The best shape of cluster for the periodic Anderson model on the trellis lattice at n = 2

Spin-½ electrons move on an infinite two-dimensional lattice with sites A and B in each cell. Each site i also has a second orbital, labelled i′. Each cell's bonds, with the far end's cell offset in brackets, are of three types:
  α (legs): A–A(1,0), B–B(1,0)
  β (rungs): A–B
  γ (between ladders): B–A(0,1), B–A(1,1)
Each site has five bonds.

  H = −Σ_bonds t T_ij + Σ_sites [U₂ d_i′ + ε′ n_i′ − v T_ii′],

with T_ij = Σ_σ (c†_iσ c_jσ + h.c.), n_i = n_i↑ + n_i↓ and d_i = n_i↑ n_i↓. Here t = 1, U₂ = 6, ε′ = −3 and v = 1.5. There are n = 2 electrons per site, or 4 per cell, and e is the ground-state energy per site.

Which of these clusters of four sites gives the highest lower bound on e? Sites are named by position, so B10 is site B of cell (1,0).
  (a) A00 B00 A11 A21
  (b) A00 B00 A01 B10
  (c) A00 B00 A01 A11
  (d) A00 B00 B10 A11

Bounds are rounded outwards (lower ones down, upper ones up). Gaps come from the printed numbers.

Averaging a ground state over the lattice's symmetries keeps its energy and gives equivalent terms equal means. All sites are equivalent. So if a cluster operator h has the same total coefficient, for each type of term, as one cell of H − μ Σ (n_i + n_i′), then 2e − 4μ = ⟨h⟩, which is at least the lowest level λ of h over all sectors of particle number and Sᶻ. Each bound has its own best μ, and a cluster's means refer to a mixture of the lowest states of h with the right density. A cell has two α bonds, one β bond and two γ bonds, so with the sites numbered as listed, equal weights are:
cluster | bonds | shape | weight of a bond (α, β, γ) | of a site
(a) | α 34, β 12, γ 23 | path | 2, 1, 2 | 1/2
(b) | α 24, β 12, γ 23 | star | 2, 1, 2 | 1/2
(c) | α 34, β 12, γ 23 24 | triangle, one dangling site | 2, 1, 1 | 1/2
(d) | α 23, β 12, γ 24 34 | triangle, one dangling site | 2, 1, 1 | 1/2

Upper bounds come from trial states. Uncorrelated sites, filled at random so as to minimize just the on-site terms, have energy about −4.8541. A Hartree–Fock state in a doubled cell (local spins up to 0.38 per orbital, hardly any net spin) gives e ≤ −5.4199. Separate strips holding 4/5 of the bonds, in matrix-product states of bond dimension 120, give e ≤ −5.5040. A gap is the distance from a lower bound to −5.5040, relative to the energy −4.8541 + 5.5040 = 0.6499 gained over the uncorrelated sites.

Each bound is at its best μ. N lists the particle numbers in one optimal mixture, with uncertified probabilities.
cluster | equal weights | optimized weights | gap | N | seconds
(a) | −7.1400 | −7.0407 | 236% | 8 (0.99), others (0.01) | 29
(b) | −6.9947 | −6.5646 | 163% | 6 (0.03), 8 (0.91), 9 (0.05), others (0.01) | 78
(c) | −6.8419 | −6.7509 | 192% | 8 | 10
(d) | −6.6832 | −6.3859 | 136% | 8 | 29

Cluster (d) is best either way. Reweighting helps (b) most, by 0.4301.

The weights of (a), at μ = 0, round to
  h = −0.09 T_11′ − 0.97 T_22′ − 1.66 T_33′ − 0.28 T_44′ − 2 T_34 − T_12 − 2 T_23 − 0.04 d_1′ + 4.37 d_2′ + 7.02 d_3′ + 0.65 d_4′ + 0.02 n_1′ − 2.18 n_2′ − 3.51 n_3′ − 0.33 n_4′.
With 0, 1, 2, … electrons the lowest levels are about 0.00, −4.55, −8.31, −10.79, −12.48, −13.32, −13.80, −14.084, −14.081, −14.084, −13.81, −13.32, −12.49, −10.79, −8.31, −4.55, 0.00. The proved minimum gives e ≥ −14.0837/2 ≥ −7.0419. A separate certificate, not shown, has less rounded coefficients, and its own minimum over all particle numbers gives −7.0407.

The weights of (b), at μ = 0, round to
  h = −3 T_22′ − 2 T_24 − T_12 − 2 T_23 + 12 d_2′ − 6 n_2′.
The levels are about 0.00, −7.44, −11.86, −13.129, −13.129, −13.129, −13.129, −13.129, −13.129, −13.129, −13.129, −13.129, −13.129, −13.129, −11.86, −7.44, 0.00. The proved minimum gives e ≥ −13.1292/2 = −6.5646.

For (d), at μ = 0.52, h is the sum over rows of the coefficient times the average of the operators.
operators | equal share | mean at equal shares (uncertified) | optimized coefficient, rounded
T_ii′, total −3:
  T_11′ | 1/4 | 1.45 | −0.07
  T_22′ | 1/4 | 0.59 | −2.37
  T_33′ | 1/4 | 0.69 | −0.41
  T_44′ | 1/4 | 1.43 | −0.15
T_ij on γ bonds, total −2:
  T_24 | 1/2 | 0.61 | −1.42
  T_34 | 1/2 | 0.83 | −0.58
d_i′, total 12:
  d_1′ | 1/4 | 0.12 | 0.33
  d_2′ | 1/4 | 0.05 | 9.13
  d_3′ | 1/4 | 0.05 | 1.84
  d_4′ | 1/4 | 0.17 | 0.7
n_i′, total −7.04:
  n_1′ | 1/4 | 1.02 | −0.16
  n_2′ | 1/4 | 1.01 | −5.38
  n_3′ | 1/4 | 1.01 | −1.07
  n_4′ | 1/4 | 1.09 | −0.43
n_i, total −1.04:
  n_1 | 1/4 | 1.10 | 0.09
  n_2 | 1/4 | 0.93 | −0.3
  n_3 | 1/4 | 0.88 | −0.48
  n_4 | 1/4 | 0.96 | −0.35
The terms that leave no choice add −2 T_23 − T_12.
The levels are about 0.00, −6.51, −10.81, −12.83, −13.97, −14.43, −14.67, −14.841, −14.855, −14.840, −14.65, −14.42, −14.04, −13.47, −12.53, −9.25, −4.16. The proved minimum gives e ≥ [−14.8552 + 0.52 × 4]/2 = −6.3876. A separate certificate with less rounded coefficients gives −6.3859. Equal weights let ⟨T_11′⟩ exceed ⟨T_22′⟩ by 0.86, and the optimum brings both to about 0.94.

The gap 0.8819 of (d) splits among the terms of H by the difference of their uncertified means:
term | coefficient per site | mean in the bound | in the best trial state | part of the gap
T_ii′ | −1.5 | 0.94034 | 1.38580 | −0.668
T_ij on α bonds | −1 | 1.16423 | 0.55692 | 0.607
T_ij on β bonds | −0.5 | 0.85817 | 0.00000 | 0.429
T_ij on γ bonds | −1 | 0.83730 | 0.54181 | 0.295
d_i′ | 6 | 0.09217 | 0.12361 | 0.189
n_i′ | −3 | 1.03260 | 1.02275 | 0.030

Two shapes can share H, each adding its own λ. Pairing (d) with (b) gains nothing at this precision. No other pair was tried.

Result: −6.3859 ≤ e ≤ −5.5040, a gap of 136%. The lower bound comes from the separate certificate for cluster (d). The best mean-field energy found, −5.4199, is too high by 0.0841 to 0.9660.

With U₂ set to zero, the optimized bounds become (a) −8.2695, (b) −8.0962, (c) −8.2228 and (d) −8.0904, so the lead is unchanged.